A ±J spin glass on the simple cubic lattice, repeating every 27 sites

The infinite simple cubic lattice consists of the integer points (x, y, z), with metric R² = x² + y² + z². Spins σ = ±1 have H = −Σ J σσ′, with bonds on the pairs at R² = 1. The couplings have periods (3,0,0), (0,3,0) and (0,0,3). A cell's sites are a (0,0,0), b (1,0,0), c (2,0,0), d (0,1,0), e (1,1,0), f (2,1,0), g (0,2,0), h (1,2,0), i (2,2,0), j (0,0,1), k (1,0,1), l (2,0,1), m (0,1,1), n (1,1,1), o (2,1,1), p (0,2,1), q (1,2,1), r (2,2,1), s (0,0,2), t (1,0,2), u (2,0,2), v (0,1,2), w (1,1,2), x (2,1,2), y (0,2,2), z (1,2,2), A (2,2,2). Two letters name a bond, which may cross into the next cell. Unless listed, J = 1.

Sample 1: J = −1 on ab, aj, cf, ci, dg, ef, eh, fi, gi, gp, gy, hq, hz, jk, jp, js, kn, lr, mn, mp, mv, sv, sy, tu, ux, yz.
Sample 2: J = −1 on ag, df, dm, dv, ef, fo, gy, js, kt, mo, mp, qr, qz, ux, uA, zA.
Sample 3: J = −1 on ab, ag, as, bt, ci, eh, en, fi, fo, fx, gh, gp, gy, hi, hq, ir, jk, jl, jm, jp, kt, mp, qr, rA, st, sv, tw, tz, vy, wz, zA.
Sample 4: J = −1 on ag, as, bc, be, bt, cl, cu, df, ef, en, hq, iA, js, kq, kt, no, nq, or, pr, tw, tz, ux, uA, vx, wz, yA, zA.

Bound each sample's ground-state energy per cell, E₀, over all configurations of the infinite lattice.

Per cell, E = −S + 2W, where S is the sum of the strengths |J|, and W is that sum over the broken (positive) terms. A loop with a negative product of J is frustrated: it must break a bond. If such loops are weighted so that those through each term add to at most its strength, their total weight is at most W. Those tried here repeat no letter, and loops must close in the infinite lattice.

Sample 1 has S = 81. Its shortest candidates have 4 terms (abed, abhg, abkj, abts, acfd, aclj, admj, advs, agpj, bcih, bcut, benk, bhqk, bhzt, cfol, ciAu, denm, dfig, dgpm, efih, efon, efxw, fiAx, firo, ghzy, hiAz, hirq, jknm, jlus, jmvs, jpys, klon, klrq, klut, knwt, loxu, lrAu, morp, moxv, pqzy, stwv, suAy, tuAz, vwzy), and the best weights give W ≥ 46/3. Breaking aj, dm, ef, fi, kn, mo in every cell, ab, cf, hi, kq, lu, sv, uA, yz in 2/3 of the cells and ad, bh, bt, cu, hz, js, lo, py, qr, sy, tu, vw in 1/3 of the cells would pay for these, but gives advxus only 1/3 of a break. Allowing up to 6 terms (348 candidates) gives 16.
The certificate puts weight 1/2 on agpj, abed, abhg, aclj, acfd, bhzt, bcut, cfol, dgpm, denm, dfig, efon, efxw, fiAx, hirq, hiAz, jmvs, jpys, jknm, knwt, klrq, loxu, moxv, morp, pqzy, stwv, suAy, tuAz, vwzy, bcuxwe, jktsul, klronq. So E₀ ≥ −81 + 2·16 = −49.
Setting σ = +1 only on a, c, g, h, j, l, m, s, u breaks ad, aj, bc, bh, dm, ef, fi, hi, js, kl, kn, lo, mo, st, uA, yz, so W = 16 and E₀ = −49. The shortest loops proved 96% of W. A ground state can break terms with spare strength only at zero density, and here these are as, bk, ci, dv, eh, gh, gi, gy, hq, ir, nq, nw, pq, pr, qz, rA, vx, vy, wz, xA, yA.

Sample 2 has S = 81. Its shortest candidates have 4 terms (abhg, acfd, acig, admj, advs, agpj, bcfe, cfol, cfxu, ciAu, denm, dewv, dfig, efih, efxw, firo, ghzy, giAy, hiAz, hirq, jlom, jlus, jmvs, jpys, klrq, klut, knwt, loxu, lrAu, mnqp, moxv, mpyv, norq, nqzw, pqzy, qrAz, suAy, suxv, tuxw, wxAz), and the best weights give W ≥ 57/4. Allowing up to 6 terms (342 candidates) gives 15.
The certificate puts weight 1 on admj, bcfe, ciAu, dewv, dfig, ghzy, hirq, jpys, klut, mnqp, suxv, wxAz, aclrpg, knwtzq, morAyv. So E₀ ≥ −81 + 2·15 = −51.
Setting σ = +1 only on f, m, s, t, u, v, w, y, z, and reversing all spins with each step of (0,0,3), breaks ag, cf, dv, fi, gy, iA, jm, lu, mn, nw, py, qr, vx, wx, yA, so W = 15 and E₀ = −51. The shortest loops proved 95% of W. Strength is spare on ab, as, bh, bk, bt, eh, en, fo, fx, jk, jl, lo, no, ox, st.

Sample 3 has S = 81. Its shortest candidates have 4 terms (abed, abhg, aclj, acus, admj, agpj, agys, bcut, benk, bhqk, cfol, cfxu, ciAu, denm, dfig, dfom, dfxv, efih, efxw, ehqn, firo, ghqp, giAy, jkts, jlus, jpys, klrq, klut, lrAu, mnqp, morp, norq, nqzw, orAx, prAy, qrAz, stwv, suxv, tuxw, vxAy), and the best weights give W ≥ 449/30. Allowing up to 6 terms (342 candidates) gives 16.
The certificate puts weight 1 on cfol; 1/2 on admj, abed, abhg, acus, benk, bhqk, ciAu, denm, dfxv, dfig, efxw, efih, ghqp, giAy, jpys, jlus, klut, klrq, mnqp, morp, nqzw, orAx, qrAz, stwv, vxAy, agyzts, acirlj, jmvsyp, knoxut, twxuAz. So E₀ ≥ −81 + 2·16 = −49.
Setting σ = +1 only on h, j, p, r, s, t, y, z, and reversing all spins with each step of (0,3,0), breaks ab, aj, en, fi, fo, fx, kq, or, pq, qz, st, su, sy, tu, uA, yA, so W = 16 and E₀ = −49. The shortest loops proved 94% of W. Strength is spare on bc, bt, dg, dv, eh, ew, gp, hi, hz, ir, jk, mo, mv, no, nw, pr, vw, vy, wz, yz.

Sample 4 has S = 81. Its shortest candidates have 4 terms (abed, abhg, acfd, acig, aclj, advs, agpj, bcfe, bcih, bcut, bewt, cfol, ciAu, cirl, denm, dfig, dfom, efih, efon, efxw, ehqn, ehzw, fiAx, firo, ghqp, girp, hirq, jkqp, jlrp, jlus, jmvs, jpys, klon, klrq, klut, kqzt, loxu, lrAu, mnqp, moxv, norq, noxw, orAx, qrAz, stwv, stzy, tuAz, vwzy), and the best weights give W ≥ 709/44. Allowing up to 6 terms (332 candidates) gives 17.
The certificate puts weight 1 on abhg, jmvxus; 1/2 on advs, aclj, bcut, bcfe, cfol, denm, dfom, dfig, ehqn, ehzw, efxw, fiAx, girp, hirq, jkqp, jlrp, kqzt, klut, klon, lrAu, mnqp, noxw, qrAz, stwv, stzy, vwzy, adebkj, aciAys, cihzAu, moxAyp. So E₀ ≥ −81 + 2·17 = −47.
Setting σ = +1 only on e, h, i, l, o, s, t, u, z, and reversing all spins with each step of (3,0,0) or (0,3,0), breaks ac, bc, de, ew, fi, fo, gh, ir, jp, kl, nq, ox, qz, su, sv, uA, yz, so W = 17 and E₀ = −47. The shortest loops proved 95% of W. Strength is spare on bk, bt, dg, dv, gp, gy, kn, nw, or, py, tw, vy.

All this took 8 s.